Density-matrix bounds for BS₂⁻ as the B–S1 bond stretches, (8e, 8o)

The model geometry is linear, with these bond lengths in Å: each B–S 1.68. From there B–S1 is set to r = 1.4, 1.68, 2, 2.4, 2.9, 3.4 and 4.2 Å, the pieces moving rigidly. At each point H is the Coulomb Hamiltonian of 8 electrons in the 8 natural orbitals of a ¹A₁ CASSCF/cc-pVDZ solution, with 15 inner orbitals (9 a₁, 3 b₁, 3 b₂) kept full. This finite model is defined by its integrals in double precision, and its lower bounds say nothing about the continuum.

Orbitals at 1.68 Å (C2v labels; main atomic weights):
1 (a₁): σ(B–S1); S1 3p 63%, B 2p 18%
2 (b₁), 3 (b₂): π(B–S2); S2 3p 82%, B 2p 18%
4 (a₁): σ(B–S2); S2 3p 67%, B 2s 12%
5 (b₁), 6 (b₂): π*(B–S); B 2p 49%, S2 3p 13%, non-valence 30%
7 (a₁): σ*(B–S2); S2 3p 28%, B 2s 24%, non-valence 28%
8 (a₁): σ*(B–S1); S1 3p 31%, B 2p 22%, B 2s 18%, non-valence 15%

E(r) is H's lowest singlet eigenvalue, in millihartree (mEh) from −819.882 hartree. The correlation energy will mean its depth below the restricted Hartree–Fock solution of H that is reached from Φ, the closed-shell determinant of these orbitals with most weight in that state. How do the lower bounds hold up along this path, and do MP2 or coupled cluster fall below them?

Energy bounds are rounded outwards (lower ones down, upper ones up), and MP2, CCSD and CCSD(T) energies towards E. The bounds' gaps, and the percentages that follow, come from the printed numbers.

⟨H⟩ is linear in the one- and two-electron density matrices (the moments), so its minimum under conditions that every state obeys is a lower bound, here certified in interval arithmetic. The minimizing moments are called the optimum. With annihilators a, occupations n = a†a and their total N, ⟨B†B⟩ ≥ 0 for any linear combination B of monomials aa (D), a†a† (Q) or a†a (G). For aaa (T1) or a†aa (T2), the three-electron terms cancel in ⟨B†B + BB†⟩ ≥ 0. The moments are spin-invariant, and obey the sum rules ⟨X(N − 8)⟩ = ⟨XS_z⟩ = 0 for X = 1 or a†a.

Full CI gives the trial state Ψ (¹A₁), which is numerically exact, so the gaps below are the lower bounds' own slack.
r | natural occupations | weight of Φ | correlation energy | E ≤
1.4 Å | 1.99 1.98 1.98 1.97 0.02 0.02 0.02 0.01 | 0.96 | 62.6 | 24.391
1.68 Å | 1.99 1.97 1.97 1.97 0.03 0.03 0.03 0.01 | 0.95 | 70.6 | −70.353
2 Å | 1.97 1.97 1.97 1.97 0.04 0.04 0.03 0.02 | 0.94 | 82.7 | −43.032
2.4 Å | 1.97 1.96 1.96 1.91 0.09 0.04 0.04 0.03 | 0.91 | 98.7 | 17.379
2.9 Å | 1.97 1.96 1.96 1.81 0.19 0.05 0.05 0.03 | 0.85 | 115 | 70.871
3.4 Å | 1.96 1.95 1.95 1.65 0.35 0.05 0.05 0.02 | 0.78 | 131 | 101.823
4.2 Å | 1.96 1.95 1.95 1.32 0.68 0.06 0.06 0.02 | 0.61 | 162 | 123.077

Lower bounds, with each gap as a share of the correlation energy:
r | DQ | DQG | DQG+T1 | DQG+T1+T2
1.4 Å | −281 (488%) | 18.59 (9.3%) | 23.201 (1.9%) | 24.248 (0.23%)
1.68 Å | −449 (536%) | −77.63 (10%) | −72.040 (2.4%) | −70.551 (0.28%)
2 Å | −515 (571%) | −52.46 (11%) | −45.70 (3.2%) | −43.328 (0.36%)
2.4 Å | −542 (567%) | 5.34 (12%) | 13.37 (4.1%) | 16.915 (0.47%)
2.9 Å | −591 (576%) | 56.60 (12%) | 65.70 (4.5%) | 70.193 (0.59%)
3.4 Å | −629 (558%) | 86.33 (12%) | 95.87 (4.5%) | 100.924 (0.69%)
4.2 Å | −674 (492%) | 106.85 (10%) | 116.39 (4.1%) | 121.870 (0.75%)
mean seconds | 0.09 | 0.2 | 0.4 | 2.1

Next is the DQG optimum, uncertified. An eigenvalue is the least value of a condition's mean square over B with coefficients of norm 1 (– if above −10⁻⁵).
r | DQG gap | largest difference from Ψ's occupations | T1 eigenvalue | T2 eigenvalue | gap closed by T1
1.4 Å | 5.801 | 0.0059 | −0.0071 | −0.0098 | 79%
1.68 Å | 7.277 | 0.0066 | −0.0080 | −0.011 | 77%
2 Å | 9.428 | 0.0077 | −0.0096 | −0.014 | 72%
2.4 Å | 12.039 | 0.010 | −0.013 | −0.018 | 67%
2.9 Å | 14.271 | 0.013 | −0.016 | −0.021 | 64%
3.4 Å | 15.493 | 0.015 | −0.018 | −0.022 | 62%
4.2 Å | 16.227 | 0.019 | −0.020 | −0.023 | 59%

At 1.68 Å, Ψ has the leading weights |22220000⟩ 0.953, |21211010⟩ 0.0069, |22110110⟩ 0.0069 (digits are occupations of that point's natural orbitals, in order). The DQG optimum violates T2, for example on orbitals 2 [π(B–S2)], 4 [σ(B–S2)], 5 [π*(B–S)] and 7 [σ*(B–S2)]. Take B₁ = a†₅↓a₅↑a₄↑ and B₂ = a†₇↓a₅↑a₂↑ (braces are anticommutators).
rounded mean of | Ψ | DQG
{B₁†, B₁} = n₄↑n₅↑(1−n₅↓) + (1−n₄↑)(1−n₅↑)n₅↓ = n₅↓ + n₄↑n₅↑ − n₄↑n₅↓ − n₅↑n₅↓ | 0.0072 | 0.0053
{B₂†, B₂} = n₂↑n₅↑(1−n₇↓) + (1−n₂↑)(1−n₅↑)n₇↓ | 0.0034 | 0.0000
{B₁†, B₂} = −[n₅↑ + (1−n₅↑)]a†₄↑a†₇↓a₅↓a₂↑ = −a†₄↑a†₇↓a₅↓a₂↑ | −0.0031 | −0.0050
In the last column B₂ has a mean square of about zero, which by Cauchy–Schwarz leaves no room for such a cross term. For B = B₁ + B₂, ⟨B†B + BB†⟩ = 0.0053 + 0.0000 − 2×0.0050 = −0.0047, against 0.0044 in Ψ. Alone, this 2×2 block gives E ≥ −77.34, closing 4.0% of the gap.

That optimum also violates T1, for example on orbitals 2 [π(B–S2)], 4 [σ(B–S2)], 5 [π*(B–S)] and 7 [σ*(B–S2)]. Take B₁ = a₇↑a₅↓a₂↑ and B₂ = a₇↓a₇↑a₄↑.
rounded mean of | Ψ | DQG
{B₁†, B₁} = n₂↑n₅↓n₇↑ + (1−n₂↑)(1−n₅↓)(1−n₇↑) = 1 − n₂↑ − n₅↓ − n₇↑ + n₂↑n₅↓ + n₂↑n₇↑ + n₅↓n₇↑ | 0.0071 | 0.0076
{B₂†, B₂} = n₄↑n₇↑n₇↓ + (1−n₄↑)(1−n₇↑)(1−n₇↓) | 0.0062 | −0.0004
{B₁†, B₂} = −[n₇↑ + (1−n₇↑)]a†₂↑a†₅↓a₇↓a₄↑ = −a†₂↑a†₅↓a₇↓a₄↑ | −0.0031 | −0.0050
The last column's −0.0004 for B₂ is already impossible, and the cross term makes it worse. For B = B₁ + 2B₂, ⟨B†B + BB†⟩ = 0.0076 − 4×0.0004 − 4×0.0050 = −0.0140, against 0.0195 in Ψ. Alone, this 2×2 block gives E ≥ −77.37, closing 3.6% of the gap.

At 4.2 Å, where the DQG gap is largest in mEh, Ψ has the leading weights |22220000⟩ 0.615, |22202000⟩ 0.310, |21120110⟩ 0.0086. The DQG optimum violates T2, for example on orbitals 2, 3 [π(B–S2)] and 6, 7 [π*(B–S2)]. Take B₁ = a†₇↓a₆↓a₃↑ and B₂ = a†₇↓a₇↑a₂↓.
rounded mean of | Ψ | DQG
{B₁†, B₁} = n₃↑n₆↓(1−n₇↓) + (1−n₃↑)(1−n₆↓)n₇↓ = n₇↓ + n₃↑n₆↓ − n₃↑n₇↓ − n₆↓n₇↓ | 0.033 | 0.031
{B₂†, B₂} = n₂↓n₇↑(1−n₇↓) + (1−n₂↓)(1−n₇↑)n₇↓ | 0.013 | 0.001
{B₁†, B₂} = [(1−n₇↓) + n₇↓]a†₃↑a†₆↓a₇↑a₂↓ = a†₃↑a†₆↓a₇↑a₂↓ | 0.012 | 0.016
In the last column the cross term's size exceeds the Cauchy–Schwarz limit √(0.031×0.001) = 0.006. For B = B₁ − 2B₂, ⟨B†B + BB†⟩ = 0.031 + 4×0.001 − 4×0.016 = −0.029, against 0.037 in Ψ. Alone, this 2×2 block gives E ≥ 106.98, closing 0.8% of the gap.

That optimum also violates T1, for example on orbitals 2 [π(B–S2)] and 6 [π*(B–S2)]. For B = a₆↑a₂↓a₂↑, {B†, B} = n₂↑n₂↓n₆↑ + (1−n₂↑)(1−n₂↓)(1−n₆↑) = 1 − n₂↑ − n₂↓ − n₆↑ + n₂↑n₂↓ + n₂↑n₆↑ + n₂↓n₆↑ has the mean 0.003 in Ψ, but −0.004 in that optimum. Alone, this inequality gives E ≥ 106.88, closing 0.2% of the gap.

MP2, CCSD (iterated from the CISD amplitudes) and CCSD(T) are floating-point values for the same H, on the restricted Hartree–Fock solution that Φ relaxes to. A value below a lower bound is marked with the first rung that shows it. A ? means that the printed bounds do not decide. Unmarked values lie above E.
r | HOMO–LUMO gap (hartree) | MP2 | CCSD | CCSD(T)
1.4 Å | 0.77 | 32.3 | 24.69 | 24.61
1.68 Å | 0.71 | −62.4 | −69.79 | −70.06
2 Å | 0.66 | −32.8 | −41.97 | −42.64
2.4 Å | 0.54 | 33.4 | 19.24 | 17.87
2.9 Å | 0.38 | 95.4 | 73.8 | 71.20
3.4 Å | 0.29 | 136.6 | 106.2 | 100.95 ?
4.2 Å | 0.19 | 178.6 | 129.5 | 109.4 < DQG+T1
CCSD(T) is below this H's exact energy at 4.2 Å, by at least 121.870 − 109.4 = 12.47 mEh (7.7% of the correlation energy).

One point's lower bound and another's upper bound enclose E(4.2 Å) − E(1.68 Å), which the trial energies put at 193.43.
conditions | at least | at most | width over that
DQG | 106.85 − (−70.353) = 177.203 | 123.077 − (−77.63) = 200.707 | 12%
DQG+T1 | 116.39 − (−70.353) = 186.743 | 123.077 − (−72.040) = 195.117 | 4.3%
DQG+T1+T2 | 121.870 − (−70.353) = 192.223 | 123.077 − (−70.551) = 193.628 | 0.73%
DQG proves that 1.68 Å is the lowest of these points in this orbital space, whereas DQ cannot rule out 1.4 Å, 2 Å, 2.4 Å, 2.9 Å, 3.4 Å or 4.2 Å.